Exactly solvable pieces for the spin-1/2 Heisenberg model on a five-coordinated tetragonal net, J = (1, 1/2, 2/3)

Spins 1/2 sit on an infinite five-coordinated tetragonal net. Its 3D cell has four sites (A1 to A4), and A4(1,0,0) is A4 shifted by (1,0,0) cells. Each cell's ten bonds form three symmetry classes:
class 1, J₁ = 1: A1–A2, A1–A3, A2–A4, A3–A4 (making squares)
class 2, J₂ = 1/2: A1–A4(1,0,0), A1–A4(0,0,−1), A2–A3(0,−1,0), A2–A3(−1,−1,−1) (making chains)
class 3, J₃ = 2/3: A1–A4(1,1,0), A2–A3(0,−1,−1) (making dimers)
H = Σ J Sᵢ·Sⱼ counts each bond once, with ħ = 1. Bound the ground-state energy per site, e.

Decimal bounds are rounded outwards (lower ones down, upper ones up). Gaps and percentages come from the printed numbers.

Let cₖ be the mean of ⟨S·S⟩ over class k. The classes have 1, 1 and 1/2 bonds per site, so e = c₁ + (1/2)c₂ + (1/3)c₃. An operator inequality on a small piece, averaged over its symmetry copies, constrains c₁, c₂ and c₃ in any state. Minimizing e under such constraints gives a lower bound. A piece's sites are numbered as listed, and a sum of spins shares its letter with its quantum number.

Single bonds allow −3/4 ≤ c₁, c₂, c₃ ≤ 1/4, so e ≥ −11/8, with the optimum c = (−3/4, −3/4, −3/4).

Stars.
(a) On the three-arm star {A1, A2, A3, A4(1,1,0)}, K = S₂+S₃+S₄ and T = S₁+K give S₁·K = (1/2)T(T+1) − (1/2)K(K+1) − 3/8, with minimum −5/4 at (K, T) = (3/2, 1) (next −3/4 at (1/2, 0), then 1/4 at (1/2, 1)). Its bonds 1–2, 1–3 (class 1) and 1–4 (class 3) give 2c₁ + c₃ ≥ −5/4, which the last optimum's −9/4 violates.
(b) On the four-arm star {A1, A2, A3, A4(1,0,0), A4(0,0,−1)}, K = S₂+S₃+S₄+S₅ and T = S₁+K give S₁·K = (1/2)T(T+1) − (1/2)K(K+1) − 3/8, with minimum −3/2 at (K, T) = (2, 3/2) (next −1 at (1, 1/2), then 0 at (0, 1/2)). Its bonds 1–2, 1–3 (class 1) and 1–4, 1–5 (class 2) give 2c₁ + 2c₂ ≥ −3/2, which the last optimum's −3 violates.
(c) The four-arm star {A1, A2, A3, A4(1,0,0), A4(1,1,0)} has the levels of (b). Its bonds 1–2, 1–3 (class 1), 1–4 (class 2) and 1–5 (class 3) give 2c₁ + c₂ + c₃ ≥ −3/2, which the last optimum's −3 violates.
By (a), (b) and (c), e = (1/6)(2c₁ + c₃) + (1/6)(2c₁ + 2c₂) + (1/6)(2c₁ + c₂ + c₃) ≥ −5/24 − 1/4 − 1/4 = −17/24, now at c = (−1/2, −1/4, −1/4).

Complete multipartite pieces.
(d) On the square {A1, A4, A2, A3} (opposite corners first), K = S₁+S₂, L = S₃+S₄ and T = K+L give K·L = (1/2)T(T+1) − (1/2)L(L+1) − (1/2)K(K+1), with minimum −2 at (K, L, T) = (1, 1, 0) (next −1 at (1, 1, 1)). Its four bonds of class 1 give 4c₁ ≥ −2, which the last optimum's −2 just meets.
They gain nothing, as c = (−1/2, −1/4, −1/4) still satisfies the one inequality kept for these pieces.

Trial states give upper bounds.
Point the spins in a plane, with A1 at 0°, A2 at 150°, A3 at 180°, A4 at 330°, and turn them by 315°, 210° and 45° per cell along the three axes. Then c₁ = (1/8)cos 150° + (1/8)cos 180°, c₂ = (1/8)cos 75° + (1/8)cos 180° and c₃ = (1/4)cos 135°, so e ≤ −0.3385.
Put A2 and A3 down and A1 and A4 up, reversing with each step along the second axis. Then 4 of 4, 2 of 4 and 2 of 2 bonds are antiparallel, so c = (−1/4, 0, −1/4) and e ≤ −1/3 < −0.3333.
On each antiparallel bond of class 1 or 3, with i up and j down, now apply exp(−2iθ SˣᵢSʸⱼ), and write s = sin θ, u = cos θ. These gates commute, and a partner of spin S shortens a site's mean spin by u^(2S). Summing 2S over a site's partners gives m = 3. With g = uᵐ⁻¹, a gated bond's ⟨S·S⟩ is multiplied by gᵢgⱼ + s(gᵢ + gⱼ), and any other's by u^(2S) for each partner that its ends don't share:
  c₁ = −(1/4)u⁴ − (1/2)su²
  c₂ = 0
  c₃ = −(1/4)u⁴ − (1/2)su²
At s = 0.36, c ≈ (−0.3461, 0, −0.3461) and e ≤ −0.4614.
Or isolate the square {A1, A4, A2, A3}, repeated in every cell. Rotation-averaged ground states make all other bonds vanish. On {A1, A4, A2, A3}, the levels are those of (d). So e ≤ (−2)/4 = −1/2 = −0.5.

Each row keeps the pieces above it, except in the last column. Gaps run from the exact fractions above to the −1/2 of the product of pieces, relative to its magnitude.
pieces added | inequalities kept for these pieces (the strongest for each left side) | e ≥ | gap | e ≥ from these and single bonds
single bonds | 6 | −1.3750 | 175% | −1.3750
stars | 13 | −0.7084 | 42% | −0.7084
complete multipartite pieces | 1 | −0.7084 | 42% | −1.1250
The last column also rests on:
  for complete multipartite pieces, e = (1/2)c₂ + (1/3)c₃ + (1/4)(4c₁) ≥ −3/8 − 1/4 − 1/2 = −9/8
Of the inequalities kept in all rows together, ten aren't printed above, as no bound in the table needs them.

So −0.7084 ≤ e ≤ −0.5000. The product of pieces, with c = (−1/2, 0, 0), leaves slack 1/4 in (a), 1/2 in (b) and 1/2 in (c). Multiplied by 1/6, 1/6 and 1/6, that is 20%, 40% and 40% of the gap of 5/24. With e ≤ −1/2, the inequalities above force −0.500 ≤ c₁ ≤ 0.125; c₂ ≤ 0.167.

Varying J₂ alone also uses:
  2c₂ + c₃ ≥ −5/4, from equal weights on the three-arm star {A1, A4(1,0,0), A4(0,0,−1), A4(1,1,0)}
  c₁ + 2c₂ ≥ −5/4, from equal weights on the three-arm star {A1, A2, A4(1,0,0), A4(0,0,−1)}
  2c₁ + 2c₂ + c₃ ≥ −7/4, from equal weights on the five-arm star {A1, A2, A3, A4(1,0,0), A4(0,0,−1), A4(1,1,0)}
The bound is then a broken line:
J₂ | optimal c | e ≥
0 to 1 | (−1/2, −1/4, −1/4) | −7/12 − (1/4)J₂
1 to 2 | (−1/4, −1/2, −1/4) | −1/3 − (1/2)J₂